Relaxation rate of a kinetically constrained spin chain

In equilibrium the sites of an infinite chain independently hold 0 or 1, with probabilities 1/3 and 2/3. Site i is redrawn at rate 1 in the surroundings ·11, at rate 2 in the surroundings ·01 and at rate 3 in the surroundings ·10 (the dot is site i), and is frozen otherwise. Bound the generator's gap Δ.

All bounds are rounded outwards (lower ones down, upper ones up). The percentage width comes from the printed bounds.

Minus the generator is H = Σhᵢ, where hᵢ = g(1 − average over site i), and the rate g depends on the context, which is written with a dot for that site. A site with 11 on its right is always mobile, so that string can spread to free any site, and only constants are invariant.

On 2 free sites (in parentheses) between fixed ones, the nonzero blocks of H are
(00,01,10,11)01: [[4,−4,0,0], [−2,8,0,−6], [0,0,4,−4], [0,−3,−2,5]]/3, eigenvalues 0, 1, 2, 4
(00,01,10,11)10: [[10,−6,−4,0], [−3,5,0,−2], [−2,0,8,−6], [0,−1,−3,4]]/3, characteristic polynomial x(x − 3)(x² − 6x + 6), eigenvalues 0, 3 − √3, 3, 3 + √3
(00,01,10,11)11: [[6,−2,−4,0], [−1,3,0,−2], [−2,0,4,−2], [0,−1,−1,2]]/3, characteristic polynomial x(x − 1)(3x² − 12x + 10), eigenvalues 0, 1, (6 − √6)/3, (6 + √6)/3
(01,11)00: [[2,−2], [−1,1]], eigenvalues 0, 3

On 3 free sites, the slowest blocks of H are
(000,001,010,011,100,101,110,111)01: [[4,−4,0,0,0,0,0,0], [−2,12,0,−6,0,−4,0,0], [0,0,10,−4,0,0,−6,0], [0,−3,−2,7,0,0,0,−2], [0,0,0,0,4,−4,0,0], [0,−2,0,0,−2,10,0,−6], [0,0,−3,0,0,0,7,−4], [0,0,0,−1,0,−3,−2,6]]/3, characteristic polynomial x(x − 1)(x − 2)(x − 4)(3x⁴ − 39x³ + 168x² − 270x + 136), eigenvalues 0, 0.953, 1, 1.86, 2, …
(000,001,010,011,100,101,110,111)11: [[6,−2,−4,0,0,0,0,0], [−1,7,0,−2,0,−4,0,0], [−2,0,10,−2,0,0,−6,0], [0,−1,−1,4,0,0,0,−2], [0,0,0,0,6,−2,−4,0], [0,−2,0,0,−1,5,0,−2], [0,0,−3,0,−2,0,7,−2], [0,0,0,−1,0,−1,−1,3]]/3, characteristic polynomial x(x − 1)(3x² − 12x + 10)(27x⁴ − 297x³ + 1125x² − 1731x + 920), eigenvalues 0, 1, (6 − √6)/3, 1.25, 1.79, …

A short certificate, checked exactly, is M = 0.21{h₁,h₂} + 0.51{h₂,h₃} + 0.28{h₃,h₄} + 0.52{h₁,h₃} + 0.48{h₂,h₄} + {h₁,h₄} + ΣᵢΣ_P aᵢ(P) g(P) Pᵢ ≥ 0, where h = Σg(P) P, with one projector P for each context:
context | g | a₁, a₂, a₃, a₄ | g − Σa
·01 | 2 | 0.32, 0.39, 0.33, 0.44 | 0.52
·10 | 3 | 0.85, 1, 0.36, 0.27 | 0.52
·11 | 1 | 0.1, 0.15, −0.1, 0.33 | 0.52
The anticommutators have total weight 1 at each distance up to 3, as in H², and farther terms commute and have products ≥ 0. So the translates of M add up to at most H² − 0.52H, and Δ ≥ 0.52.

Upper bounds. A test function Σₓe^(ikx)uₓ gives Δ ≤ f/S, its Dirichlet form over its variance, per site. Below, [w] is 1 where the string w occurs and 0 elsewhere. For u = [000000] at k = 0, f sums probability × rate × |change|² over one direction of each move that contributes: 00000(1→0)01 4/6561 × 2/3 × 4; 00000(1→0)10 4/6561 × 1 × 1; 00000(1→0)11 8/6561 × 1/3 × 1; 10000(1→0)01 8/6561 × 2/3 × 1. S is the Fourier sum of the covariances at all distances, and both come from unrounded values. The best few distinct bounds from each length of string, with k the best multiple of π/2 or π/3 for each u:
u | mean | covariance at distance 0, 1, … | k | S | f | Δ ≤
[0] | 1/3 | 2/9 | 0 | 2/9 | 28/81 | 14/9
[10] | 2/9 | 14/81, −4/81 | π | 22/81 | 112/243 | 56/33
[11] | 4/9 | 20/81, 8/81 | 0 | 4/9 | 196/243 | 49/27
[000] | 1/27 | 26/729, 8/729, 2/729 | 0 | 46/729 | 68/729 | 34/23
[111] | 8/27 | 152/729, 80/729, 32/729 | 0 | 376/729 | 208/243 | 78/47
[0000] | 1/81 | 80/6561, 26/6561, 8/6561, 2/6561 | 0 | 152/6561 | 68/2187 | 51/38
[00000] | 1/243 | 242/59049, 80/59049, 26/59049, 8/59049, … | 0 | 158/19683 | 68/6561 | 102/79
[000000] | 1/729 | 0.00137, 0.000455, 80/531441, 26/531441, … | 0 | 1444/531441 | 68/19683 | 459/361
Optimizing u on 2, 3, 7, 9 sites (2, 4, 64, 256 parameters, 0.3 s) gives Δ ≤ 1.54, 1.24, 0.960, 0.901.

Lower bounds. Let εₘ be the least nonzero level of m consecutive terms with the worst fixed boundary. Terms more than 2 apart commute, so their products are ≥ 0, and ‖h‖ ≤ 3. Squaring the block and adding its translates, as Knabe did, then gives Δ ≥ (mεₘ − 2² × 3)/(m − 2), which no length below makes positive. More flexibly, a semidefinite program makes Σᵢⱼhᵢhⱼ/(m − |i − j|) − γΣhᵢ/m + Y⊗1 − 1⊗Y ≥ 0 on the block, where Y acts on the excited states of m − 1 terms, within each class of strings that they connect. Over all translates Y cancels and only distant products are missing, so H² ≥ γH and Δ ≥ γ.
m | largest matrix | εₘ ≥ | that boundary | unknowns in Y | γ | seconds
3 | 8 | 0.9527 | …01 | 19 | 0.300 | 0.03
4 | 16 | 0.9006 | …01 | 91 | 0.656 | 0.05
5 | 32 | 0.8624 | …01 | 395 | 0.736 | 0.2
6 | 64 | 0.8412 | …01 | 1643 | 0.750 | 2
7 | 128 | 0.8256 | …01 | 6699 | 0.755 | 49
8 | 256 | 0.8142 | …01 | – | not run | 0.1

What mattered at m = 6. Each version of that inequality is limited by a worst block state (uncertified), whose products at distance 0, 1, … add up to about the best γ, in units of its energy. With Y = 0 it has 9, 7, 16, 20, 10, 38% of its energy on successive terms, whereas Y forces equal shares.
version | % of its energy in the leading contexts | products by distance | γ
Y = 0 | ·01: 78, ·10: 16, ·11: 6 | 2.094, −0.239, −1.625, 0.071, 0.024, 0.003 | 0.328
no products beyond distance 2 | ·01: 72, ·10: 15, ·11: 13 | 2.016, 0.039, −1.486 | 0.568
full | ·01: 74, ·10: 14, ·11: 12 | 2.018, 0.068, −1.432, 0.060, 0.033, 0.004 | 0.750

So 0.755 ≤ Δ ≤ 0.901, a width of 16% of the upper bound.